Contact forces on a line: energy bounds for ABC with masses 3 : 2 : 6

Particles on a continuous line, at zero total momentum, have H = Σpᵢ²/2mᵢ − Σgᵢⱼ δ(xᵢ − xⱼ), with ħ = 1, masses m_A = 3, m_B = 2 and m_C = 6, and couplings g_AC = 4, g_BC = 4 and g_AB = 1, 2 or 5. Bound the bottom E of the spectrum of ABC, and test its stability.

Bounds given as decimals are rounded outwards (lower ones down, upper ones up), and decimal values of ε down. Percentages come from the printed numbers.

Pairs. If the kinetic energy is shared out as Σaᵢⱼpᵢⱼ², with pᵢⱼ conjugate to xᵢ − xⱼ, each attractive pair contributes at least −g²/4a. With μ the reduced mass, the naive a = 1/(4μ) drops the pairs' overall motion, and Hall and Post's a = (mᵢ + mⱼ)/(2μΣm) does not. Their optimized version also mixes spectators' momenta into each pᵢⱼ (particles are numbered alphabetically). Percentages are gaps to the best upper bound, relative to its size.
For g_AB = 1, the attractive pairs AB, AC and BC get a = (5/24, 1/8, 1/6) and E ≥ −6/5 − 32 − 24 = −286/5 (76%), or a = (25/132, 9/44, 8/33) and E ≥ −33/25 − 176/9 − 33/2 ≥ −37.38 (15%). With p₁₂ = (p₁ − p₂)/2 + (1/8)p₃, p₁₃ = (p₁ − p₃)/2 − (1/4)p₂ and p₂₃ = (p₂ − p₃)/2 − (1/3)p₁, the shares can be a = (0.09073, 0.2293, 0.2835), rounded down, and E ≥ −34.31 (5.6%).
For g_AB = 2, the attractive pairs AB, AC and BC get a = (5/24, 1/8, 1/6) and E ≥ −24/5 − 32 − 24 = −304/5 (62%), or a = (25/132, 9/44, 8/33) and E ≥ −132/25 − 176/9 − 33/2 ≥ −41.34 (10%). With p₁₂ = (p₁ − p₂)/2 + (1/9)p₃, p₁₃ = (p₁ − p₃)/2 − (1/5)p₂ and p₂₃ = (p₂ − p₃)/2 − (2/7)p₁, the shares can be a = (0.1526, 0.2151, 0.2569), rounded down, and E ≥ −40.72 (8.8%).
For g_AB = 5, the attractive pairs AB, AC and BC get a = (5/24, 1/8, 1/6) and E ≥ −30 − 32 − 24 = −86 (49%), or a = (25/132, 9/44, 8/33) and E ≥ −33 − 176/9 − 33/2 = −1243/18 (20%). With p₁₂ = (p₁ − p₂)/2 + (1/10)p₃, p₁₃ = (p₁ − p₃)/2 − (1/14)p₂ and p₂₃ = (p₂ − p₃)/2 − (1/6)p₁, the shares can be a = (0.26577, 0.18484, 0.20370), rounded down, and E ≥ −64.80 (12%).

Orderings. Cut space into the orderings of the particles, and split each contact's g into shares y and y′ for the two orderings that meet there. In one ordering, give the particles numbers u that step up by y from left to right. Completing the squares |∂ᵢΨ + 2mᵢuᵢΨ|², with Σmu shifted to 0, absorbs those shares and leaves the energy ε = −2[Σmu² − (Σmu)²/Σm], so E ≥ min ε. One choice is y = g/2. Another is Barta's, 2mᵢuᵢ = −∂ᵢ ln ψ for ψ = exp(−Σκᵢⱼ|xᵢ − xⱼ|) with κ = μg, and then ε is ψ's local energy. Mirror images are counted together.
For g_AB = 1, κ = 6/5 (AB), 8 (AC) and 6 (BC).
ordering | ε for y = g/2 | 2mu from ψ | its ε
ABC | −324/11 | −46/5, −24/5, 14 | −181/5
ACB | −432/11 | −46/5, 2, 36/5 | −137/5
BAC | −27 | −36/5, −34/5, 14 | −37
Halving is limited by ACB, where u = (0, 2, 4) and E ≥ −2[56 − 20²/11] = −432/11 (21%). Barta's choice is limited by BAC, and gives E ≥ −37 (14%).
For g_AB = 2, κ = 12/5 (AB), 8 (AC) and 6 (BC).
ordering | ε for y = g/2 | 2mu from ψ | its ε
ABC | −432/11 | −52/5, −18/5, 14 | −188/5
ACB | −432/11 | −52/5, 2, 42/5 | −36
BAC | −372/11 | −42/5, −28/5, 14 | −196/5
Halving is limited by ABC, where u = (0, 1, 3) and E ≥ −2[56 − 20²/11] = −432/11 (4.9%). Barta's choice is limited by BAC, and gives E ≥ −196/5 (4.7%).
For g_AB = 5, κ = 6 (AB), 8 (AC) and 6 (BC).
ordering | ε for y = g/2 | 2mu from ψ | its ε
ABC | −900/11 | −14, 0, 14 | −49
ACB | −432/11 | −14, 2, 12 | −69
BAC | −705/11 | −12, −2, 14 | −53
Halving is limited by ABC, where u = (0, 5/2, 9/2) and E ≥ −2[134 − 32²/11] = −900/11 (42%). Barta's choice is limited by ACB, and gives E ≥ −69 (20%).

Best shares. Maximizing min ε, with y + y′ ≥ g at each contact, is a convex problem, whose solution is rounded here. The last column compares its multipliers with the orderings' probabilities in the best one-term trial state shown below, each rounded so that they add up to 1. For g_AB = 1:
ordering | y | ε | probability
ABC | 0.351, 2.221 | −32.55 | 0.251 / 0.240
ACB | 1.855, 1.779 | −32.58 | 0.424 / 0.453
BAC | 0.649, 2.145 | −32.55 | 0.325 / 0.307
So E ≥ −32.58, and with six decimals in y, E ≥ −32.559 (0.21%, 0.05 s).
For g_AB = 2:
ordering | y | ε | probability
ABC | 0.859, 2.041 | −37.42 | 0.256 / 0.256
ACB | 1.948, 1.959 | −37.45 | 0.419 / 0.427
BAC | 1.141, 2.052 | −37.45 | 0.325 / 0.317
So E ≥ −37.45, and with six decimals in y, E ≥ −37.4377 (0.014%, 0.02 s).
For g_AB = 5:
ordering | y | ε | probability
ABC | 2.37, 1.427 | −57.76 | 0.275 / 0.293
ACB | 2.304, 2.573 | −57.77 | 0.390 / 0.366
BAC | 2.63, 1.696 | −57.80 | 0.335 / 0.341
So E ≥ −57.80, and with six decimals in y, E ≥ −57.78 (0.28%, 0.01 s).

Upper bounds. The state exp(−Σ c × gap between neighbours) is continuous if each rate c depends only on the two groups that the gap separates, and an ordering then has weight Π1/c, as does its mirror image.
For g_AB = 1, ψ has c = 46/5 (A|BC), 36/5 (B|AC) and 14 (C|AB), and the weighted mean of its ε gives E ≤ −3077/95. Rates (9.5, 7.4, 14) give −32.433, and a sum of six such terms gives −32.492 (0.6 s).
For g_AB = 2, ψ has c = 52/5 (A|BC), 42/5 (B|AC) and 14 (C|AB), and the weighted mean of its ε gives E ≤ −37.42. A sum of six such terms gives −37.4324 (0.3 s).
For g_AB = 5, ψ has c = 14 (A|BC), 12 (B|AC) and 14 (C|AB), and the weighted mean of its ε gives E ≤ −287/5. Rates (14, 12, 15) give −57.50, and a sum of six such terms gives −57.62 (0.8 s).

Result. The same method bounds the fragments, whose energies are the break-up thresholds. For g_AB = 1, −32.559 ≤ E ≤ −32.492. The thresholds obey E(AC) ≥ −16, E(BC) ≥ −12 and E(AB) ≥ −3/5, so ABC is stable by at least 16. For g_AB = 2, −37.4377 ≤ E ≤ −37.4324. The thresholds obey E(AC) ≥ −16, E(BC) ≥ −12 and E(AB) ≥ −12/5, so ABC is stable by at least 21. For g_AB = 5, −57.78 ≤ E ≤ −57.62. The thresholds obey E(AC) ≥ −16, E(AB) ≥ −15 and E(BC) ≥ −12, so ABC is stable by at least 41.